Moment hierarchy for a compass-type model on a 1/4-depleted body-centred cubic lattice, K = (−1, −1)

Spins 1/2 with Pauli matrices σ = (X, Y, Z) sit on an infinite body-centred cubic lattice with 1/4 of its sites removed. Its 3D cell has three sites (A1 to A3), and A3(−1,0,0) is A3 shifted by (−1,0,0) cells. Each cell's nine bonds form two symmetry classes:
class 1, K₁ = −1: x-bonds A1–A2, A1–A3(−1,0,0), A2–A3; y-bonds A1–A2(0,−1,1), A1–A3(0,0,1), A2–A3(−1,1,0) (making a connected net)
class 2, K₂ = −1: z-bonds A1–A1(1,0,0), A2–A2(1,0,0), A3–A3(1,0,0) (making chains)
H = Σ K σᵞᵢσᵞⱼ counts each bond once. Here γ is the bond's own axis. Bound the ground-state energy per site, e.

Bounds and proved ranges are rounded outwards (lower ends down, upper ends up). Gaps and percentages come from the printed numbers.

Let k₁, k₂ be the means of ⟨σᵞσᵞ⟩ over each class. Then e = −2k₁ − k₂. A symmetry that permutes the bonds' axes permutes X, Y and Z with them, by a rotation that includes time reversal if the permutation is odd. Squares give a first bound. Products are symmetrized, so that anticommuting strings cancel, and a string outside H is bounded by ±1.
Call A1 site 0 and A2, A3(−1,0,0), A3(0,0,1), A2(0,−1,1), A1(1,0,0), A1(−1,0,0) sites 1 to 6, with T₁ = X₀X₁+X₀X₂+Y₀Y₃+Y₀Y₄ and T₂ = Z₀Z₅+Z₀Z₆. For V = −3.5 + T₁ + T₂,
  0 ≤ V² = 12.25 − 7T₁ − 7T₂ + T₁² + 2T₁T₂ + T₂².
On average T₁ = 4k₁, T₂ = 2k₂, T₁² ≤ 8, T₁T₂ = 0 and T₂² ≤ 4, so −28k₁ − 14k₂ ≥ −24.25.
Multiplying by 1/14 gives e ≥ −1.7322.

Any state bounds e from above. These repeat a unit along the given cell vectors, perhaps with commuting or disjoint gates on top, so that interval arithmetic can evaluate them on the infinite lattice.
optimized unit | repeated by | e ≤
three unentangled spins | (1,0,0) (0,1,0) (0,0,1) | −1 + 10⁻⁶
three spins with 9 commuting gates exp(−iθSᶻSᶻ), one a bond, in local axes | (1,0,0) (0,1,0) (0,0,1) | −1.1578
one 15-site cluster | (2,1,−1) (2,−1,0) (1,0,1) | −1.2188
one 15-site cluster joined by three 4-site and one 3-site gate | (2,0,1) (2,−1,0) (1,1,−1) | −1.2428

The matrix ⟨P†Q⟩ over any list of operators is positive semidefinite in every state. A ground state averaged over symmetries keeps its energy, so entries can be equated under translations and 12 point operations, and many vanish or coincide by spin symmetries and time reversal. Optimizing over the remaining entries, or moments, is a semidefinite program, whose dual certificate is verified in interval arithmetic. The list is centred on A1, with 1 included, and reach is the sum of an operator's sites' distances from the centre, in bonds. For example, with A1, A2, A3(0,0,1), A1(1,0,0) as sites 0 to 3, the matrix's real part includes
P \ Q | X₀ | X₁ | iY₀Z₃ | iZ₀Y₂
X₀ | 1 | k₁ | −k₂ | k₁
X₁ | k₁ | 1 | 0 | 0
iY₀Z₃ | −k₂ | 0 | 1 | 0
iZ₀Y₂ | k₁ | 0 | 0 | 1

rung | operators added (how many) | moments | e ≥ | relative gap to −1.2428 | uncertified k₁, k₂ | seconds
1 | X, Y, Z to reach 1 (21); H's own bond strings to reach 1 (6) | 7 | −1.7321 | 39% | 0.58, 0.58 | <0.1
2 | X, Y, Z to reach 3 (195); H's own bond strings to reach 5 (114) | 343 | −1.7321 | 39% | 0.58, 0.58 | 0.2
3 | other Pauli strings on bonds to reach 3 (288) | 642 | −1.4081 | 13% | 0.45, 0.52 | 0.3
4 | products of spins two steps apart to reach 2 (297) | 1239 | −1.3774 | 11% | 0.43, 0.53 | 1
5 | three-spin products to reach 2 (405) | 1275 | −1.3714 | 10% | 0.43, 0.52 | 1
6 | X, Y, Z to reach 5 (747); three-spin products to reach 4 (1647) | 4169 | −1.3561 | 9.1% | 0.42, 0.51 | 20
Three-spin products live on connected triples.

Starting from rung 5's −1.3714, each group of operators is either dropped or extended by one shell, and the extensions' gains were used to choose rung 6:
operators | e ≥ if dropped | next reach (how many) | moments | e ≥ if extended
X, Y, Z | −1.3868 | 4 (411) | 1515 | −1.3681
H's own bond strings | −1.3761 | 7 (276) | 2386 | −1.3695
other Pauli strings on bonds | −1.3914 | 5 (912) | 1958 | −1.3640
products of spins two steps apart | −1.3875 | 4 (1503) | 2939 | −1.3629
three-spin products | −1.3774 | 3 (1215) | 1471 | −1.3612
Dropping other Pauli strings on bonds costs most, 0.02 or 16% of that rung's gap. Of the extensions that were run, that of three-spin products gains most, 0.0102 or 7.9% of that rung's gap.

Rung 6 raises the −1.7322 worked out above to −1.3561, with a separate certificate that isn't printed. So −1.3561 ≤ e ≤ −1.2428, which is 0.2428 to 0.3561 below the unentangled state's −1. Diagonalizing 12 sites with periods (2,−1,1) (1,1,0) (1,0,−1) gives an uncertified −1.3206. Minimizing and maximizing a mean under rung 5 and e ≤ −1.2428 bounds it too.
symmetry-averaged mean | rung 6, uncertified | best trial state | proved range
k₁ | 0.421 | 0.494 | 0.167 to 0.584
k₂ | 0.514 | 0.256 | 0.074 to 0.908

At other values of K₂, rung 5 and a state with commuting gates, its repeating unit and angles chosen afresh for each row, give these bounds, beside the rung's uncertified means:
K₂ | e ≥ | e ≤ | relative gap | k₁ | k₂
−1.75 | −1.9276 | −1.8886 | 2.1% | 0.20 | 0.87
−1.5 | −1.7166 | −1.6599 | 3.4% | 0.25 | 0.81
−1.25 | −1.5258 | −1.4386 | 6.1% | 0.32 | 0.70
−0.75 | −1.2699 | −1.1822 | 7.4% | 0.52 | 0.30
−0.5 | −1.2136 | −1.1485 | 5.7% | 0.57 | 0.16
0 | −1.1819 | −1.1211 | 5.4% | 0.59 | −0.02